Bounds from closed walks for the Hubbard model on a chain with four-rings, hexagons and five sites per cell at n = 1

Spin-½ electrons move on an infinite one-dimensional lattice with sites A, B, C, D and E in each cell. Each cell's bonds, with the far end's cell offset in brackets, are of four types:
  α: A–B, B–C, with t = 1
  β: A–D, C–D, with t = 1
  γ: B–A(1), C–B(1), with t = 1
  δ: D–E, E–D(1), with t = 2
Coordination numbers are 3 for A and C, 4 for B and D, and 2 for E.

  H = −Σ_bonds t T_ij + Σ_sites U d_i,

with T_ij = Σ_σ (c†_iσ c_jσ + h.c.), n_i = n_i↑ + n_i↓ and d_i = n_i↑ n_i↓. Here U = 8. There is n = 1 electron per site, and e is the ground-state energy per site. What do closed walks prove about e and ⟨d⟩?

Bounds are rounded outwards (lower ones down, upper ones up). Gaps come from the printed bounds, as does the percentage after “at least”, which is rounded down.

The Langer–Mattis bound. The lattice is bipartite, with A, C and E on one side and B and D on the other, so averaging over particle–hole conjugation makes every ⟨n_iσ⟩ = ½. Then b_iσ = (2n_i,−σ − 1)c_iσ has {b, b†} = 1 and ⟨{c, b†}⟩ = 0, so c and b obey Pauli's principle as two orbitals would. Since d = (c†b + b†c)/4 + n_σ/2, H is quadratic in them apart from U/4 per site, and a level ε of the hopping matrix gives the block [[ε, 1], [1, 0]] for each spin. Filling the negative levels gives
  e ≥ 2 − avg √(ε² + 4),
where avg is the mean over that matrix's spectrum. The Fermi sea in a staggered magnetic field ±Δ has ⟨d_i⟩ = ¼ − m_i², m_i being its staggered shift of ⟨n_i↑⟩. With |U|m² ≥ 2Δm − Δ²/|U|,
  e ≤ 2 + Δ²/8 − avg √(ε² + Δ²).

At wave number k the levels solve ε⁵ − (14 + 12 cos k)ε³ + (50 + 64 cos k + 14 cos 2k)ε = 0. Let w count the walks of j steps to each site, weighted by the product of their t. Then Σw², averaged over the start, is M_2j = avg ε^2j.
  From A (and likewise C), by j:
    1: 1 on B(−1), B, D. Σw² = 3.
    2: 3 on A; 2 on C(−1), E(−1), C, E; 1 on C(−2), A(−1), A(1). Σw² = 28.
    3: 13 on D; 8 on B; 7 on B(−1), D(−1); 5 on D(1); 3 on B(1); 2 on B(−2); 1 on D(−2). Σw² = 370.
    4: 40 on E(−1); 36 on E; 28 on A; 24 on C; 22 on C(−1); 16 on E(−2), A(−1), A(1); 10 on C(−2), E(1); 8 on C(1); 3 on A(−2), A(2); 2 on C(−3), E(−3). Σw² = 5798.
  From B, by j:
    1: 1 on C(−1), A, C, A(1). Σw² = 4.
    2: 4 on B; 2 on B(−1), D, B(1); 1 on D(−1), D(1). Σw² = 30.
    3: 8 on A, C; 7 on C(−1), A(1); 6 on E(−1), E; 3 on A(−1), C(1); 2 on C(−2), E(−2), E(1), A(2). Σw² = 332.
    4: 40 on D; 30 on B; 26 on D(−1), D(1); 20 on B(−1), B(1); 6 on D(−2), D(2); 5 on B(−2), B(2). Σw² = 4774.
    5: 132 on E(−1), E; 90 on A, C; 76 on C(−1), A(1); 64 on E(−2), E(1); 51 on A(−1), C(1); 31 on C(−2), A(2); 12 on E(−3), E(2); 11 on A(−2), C(2); 5 on C(−3), A(3). Σw² = 78496.
  From D, by j:
    1: 2 on E(−1), E; 1 on A, C. Σw² = 10.
    2: 10 on D; 4 on D(−1), D(1); 2 on B; 1 on B(−1), B(1). Σw² = 138.
    3: 28 on E(−1), E; 13 on A, C; 8 on E(−2), E(1); 7 on C(−1), A(1); 5 on A(−1), C(1); 1 on C(−2), A(2). Σw² = 2184.
    4: 138 on D; 84 on D(−1), D(1); 40 on B; 26 on B(−1), B(1); 17 on D(−2), D(2); 6 on B(−2), B(2). Σw² = 36758.
  From E, by j:
    1: 2 on D, D(1). Σw² = 8.
    2: 8 on E; 4 on E(−1), E(1); 2 on A, C, A(1), C(1). Σw² = 112.
    3: 28 on D, D(1); 8 on D(−1), D(2); 6 on B, B(1); 2 on B(−1), B(2). Σw² = 1776.
    4: 112 on E; 72 on E(−1), E(1); 40 on C, A(1); 36 on A, C(1); 16 on E(−2), C(−1), A(2), E(2); 10 on A(−1), C(2); 2 on C(−2), A(3). Σw² = 29936.
    5: 444 on D, D(1); 202 on D(−1), D(2); 132 on B, B(1); 64 on B(−1), B(2); 34 on D(−2), D(3); 12 on B(−2), B(3). Σw² = 521520.
Carried on to j = 6, this gives M_2 = (2 × 3 + 4 + 10 + 8)/5 = 5.6, M_4 = (2 × 28 + 30 + 138 + 112)/5 = 67.2, M_6 = (2 × 370 + 332 + 2184 + 1776)/5 = 1006.4, M_8 = (2 × 5798 + 4774 + 36758 + 29936)/5 = 16612.8, M_10 = 287105.6 and M_12 = 5085696.

In x = ε², the square root has negative even derivatives and positive odd ones. So Gauss's quadrature overestimates its mean, and Radau's, with an extra node at x = 0, underestimates it.
  One Gauss node, at M_2: e ≥ 2 − √(5.6 + 4) ≥ −1.0984.
  One Radau node, at M_4/M_2 = 12 with weight M_2²/M_4 = 7/15, and Δ = 3.5: 2 + 1.53125 − (8/15) × 3.5 − (7/15)√(12 + 12.25) gives e ≤ −0.6334.
More nodes are zeros of the orthogonal polynomials P_(j+1) = εP_j − a_j P_(j−1), with a_j = 5.6, 6.4, 625/112, 14279/2800, ≈3.2989, ≈6.6910. Numbers marked ≈ are rounded from exact fractions, which the later steps use. An equation with ≈ has rounded coefficients, and the nodes solve the exact one. Each sum is of weight × square root, and its bound is certified from unrounded values.
  Gauss, to M_6: 112x² − 1969x + 3500 = 0 at 2.006578 and 15.573779; 0.735139 × 2.450832 + 0.264861 × 4.424226 ≈ 2.973507, so e ≥ −0.9736.
  Radau, to M_8, Δ = 3.4: 175x² − 3969x + 16178 = 0 at 5.32752 and 17.35248; 0.35305 × 3.40000 + 0.46788 × 4.10944 + 0.17907 × 5.37703 ≈ 4.08596, so e ≤ −0.6409.
  Gauss, to M_10: x³ − 25.979x² + 150.44x − 103.09 ≈ 0 at 0.78966, 7.29616 and 17.89310; 0.50943 × 2.18853 + 0.33784 × 3.36098 + 0.15273 × 4.67901 ≈ 2.96500, so e ≥ −0.9650.
  Radau, to M_12, Δ = 3.4: x³ − 32.67x² + 302.19x − 721.64 ≈ 0 at 3.7012414, 10.6343198 and 18.3343255; 0.3026123 × 3.4000000 + 0.4036125 × 3.9065639 + 0.1662386 × 4.7110848 + 0.1275366 × 5.4675703 ≈ 4.0860993, so e ≤ −0.6410.
Walks of 16 steps give −0.9643 ≤ e ≤ −0.6411, and of 24 or 32 steps give −0.9642 ≤ e ≤ −0.6411, in <0.1 s. By Radau's rule the lower formula is at most −0.9641.

Anderson's bound instead spreads one cell of H − μN over equivalent terms of an operator h on the sites B0 C0 D0 E0 B1 D1, numbered from 1, and takes its lowest level over all particle numbers. Sites are named by position, so B1 is site B of cell 1. The best weights, at μ = 4, round to
  h = −2 T_12 − 2 T_23 − 2 T_25 − 2.49 T_34 − 1.51 T_46 + 16 d_2 + 4 d_1 + 4 d_5 + 8.47 d_3 − 0.47 d_6 + 8 d_4 − 8 n_2 − 2 n_1 − 2 n_5 − 4.24 n_3 + 0.24 n_6 − 4 n_4.
With 0, 1, 2, … electrons the lowest levels are about 0.00, −9.89, −16.93, −21.09, −24.34, −25.73, −25.812, −25.72, −24.33, −21.08, −16.92, −9.89, 0.00. The proved minimum gives e ≥ [−25.8117 + 4 × 5]/5 ≥ −1.1624.
Below, U varies, and the best bounds' gap is relative to |upper bound|.
U | Langer–Mattis | cluster | upper bound | gap
2 | −1.5623 | −2.0314 | −1.4412 | 8.4%
4 | −1.3082 | −1.6769 | −1.0646 | 23%
8 | −0.9642 | −1.1624 | −0.6411 | 50%
16 | −0.6072 | −0.6638 | −0.3415 | 78%
32 | −0.3353 | −0.3446 | −0.1738 | 93%
The cluster is better in no row. At large U the two formulas tend to −11.2/|U| and −5.6/|U|.

At U = 8, a matrix-product state of bond dimension 100 improves the upper bound to −0.7549, so at least 35% of the gap between the two 32-step bounds lies on the upper side. Thus −0.9642 ≤ e ≤ −0.7549. The lower bound comes from walks of 32 steps, by a separate certificate that is not shown. Since e is concave in U with slope ⟨d⟩, the chord to U = 16 gives ⟨d⟩ ≥ (−0.6072 + 0.7549)/8 ≥ 0.018, and that to U = 2 gives ⟨d⟩ ≤ (−0.7549 + 1.5623)/6 ≤ 0.135. Uncertified, the lower formula's slope is 0.067, and the best trial state has 0.071.